Zero-point isotope shift between ⁹Be¹¹⁸Sn and ⁹Be¹²⁰Sn

The ³Σ⁻ state of ⁹Be¹¹⁸Sn, not rotating and with electron spin ignored, is modelled in cm⁻¹ on the whole line by

H = −5.154607 d²/dx² + V, V = 8720y² + 800y³ − 900y⁴ − 900y⁵, y = 1 − e⁻ˣ < 1.

Here x = 1.6(r − 2.386) for a bond length r in Å, and the reduced mass 8.372225 u gives the kinetic coefficient K = 5.154607. V was fitted to CCSD(T)/def2-TZVPP energies from 2.04 to 2.98 Å (rms error 3 cm⁻¹ about its unrounded minimum) and made to keep a single well outside that range; the rounded numbers define H.

For ⁹Be¹²⁰Sn (reduced mass 8.382157 u) V is the same and K = 5.148499. With E(K) the lowest eigenvalue, bound Δ = E(5.154607) − E(5.148499), and the rms spread of r in ⁹Be¹¹⁸Sn. All claims are about this model, not about experiment.

Bounds, including derived ones and any figure marked "at least", are rounded outwards (lower ones down, upper ones up). Percentages of Δ come from the printed bounds, and ⟨V⟩ is the printed upper bound less the kinetic energy.

Sturm's theorem gives V ≥ 7720y², a Morse curve, so at each K used below

E(K) ≥ √(7720K) − K/4.

This is 198.1 for ⁹Be¹¹⁸Sn and 198.0 for ⁹Be¹²⁰Sn. The state exp(−px − be⁻ˣ) has kinetic energy Kp/2. For ⁹Be¹¹⁸Sn, p = 40.57 and b = 41 give 104.5612 and ⟨V⟩ ≈ 105.8671, so E ≤ 210.4283, with energy variance 7.349. For ⁹Be¹²⁰Sn, p = 40.57 and b = 41 give 104.4373 and ⟨V⟩ ≈ 105.8671, so E ≤ 210.3044, with energy variance 7.146. From V ≥ 7700y², the next levels are at least 586 and 585.7. Temple's inequality subtracts 7.349/375.57 and 7.146/375.40, leaving the lower bounds 210.4087 and 210.2853.

Subtracting gives −13 ≤ Δ ≤ 13 with the Morse bound, which does not even fix the sign. But H is linear in K, so E(K) is concave, and the slope Δ/0.006108 lies between those of chords reaching a distance h further out on either side, to fictitious masses. Errors in E are then multiplied by 0.006108/h, while curvature costs more as h grows. With h = 3, the Morse formula gives E(8.154607) ≥ 248.8 and E(2.148499) ≥ 128.2, so

(248.8 − 210.4283)/3 ≤ Δ/0.006108 ≤ (210.3044 − 128.2)/3, or 0.078 ≤ Δ ≤ 0.168.

The table repeats this with three grades of bound on E, each also calculated at the fictitious masses. The last multiplies the trial state by a sextic in y (5 ms per mass), which gives [210.4230593, 210.4230599] and [210.2992833, 210.2992839] for the two real ones.

Δ from | Morse | Temple | Temple, 7 functions
subtraction | [−13, 13] | [0.104, 0.143] | [0.1237754, 0.1237766]
h = 3 | [0.078, 0.168] | [0.109, 0.151] | [0.109, 0.151]
h = 0.8 | [0.01, 0.22] | [0.119, 0.130] | [0.1192, 0.1292]
h = 0.2 | [−0.27, 0.50] | [0.1219, 0.1257] | [0.1225, 0.1251]
h = 0.05 | [−1.4, 1.7] | [0.1210, 0.1265] | [0.12343, 0.12412]
h = 0.01 | [−8, 8] | [0.112, 0.136] | [0.12367, 0.12388]

With the Morse bound, chords at h = 3 narrow the width from 21000% of Δ to 73%. With Temple's, chords at h = 0.2 narrow the width from 32% of Δ to 3.1%. With 7 functions, subtraction (0.00097% of Δ) beats the best chords (0.17%, at h = 0.01). The table's best ends give 0.1237754 ≤ Δ ≤ 0.1237766 cm⁻¹. The harmonic rule √8720·(√5.154607 − √5.148499) = 0.125649 is too high by at least 0.0018; less the Morse term 0.006108/4 it is 0.124122, too high by at least 0.00034.

The slope dE/dK is ⟨−d²/dx²⟩. Chords to K = 5.154607 ± 0.005, with 11 functions, put it between 20.2534 and 20.2635, so Heisenberg's inequality gives Var x ≥ 1/(4·20.2635). In the other direction, the sum rule Σₙ(Eₙ − E₀)|x₀ₙ|² = 5.154607 gives Var x ≤ 5.154607/(E₁ − E₀). From V ≥ 7700y², E₂ ≥ 963, and Lehmann's method with 10 functions proves E₁ − E₀ ≥ 413.337. Dividing by the scale 1.6 Å⁻¹, the rms spread of r in ⁹Be¹¹⁸Sn lies in [6.942, 6.980] pm. A grid solution has 6.961 pm, with 1.1% of the sum rule beyond n = 1 (both uncertified). The harmonic value 6.8910 pm is too low by at least 0.050 pm.

Gaps and ratios use the printed bounds unless stated. Intermediate decimals and uncertified values are each rounded from full precision.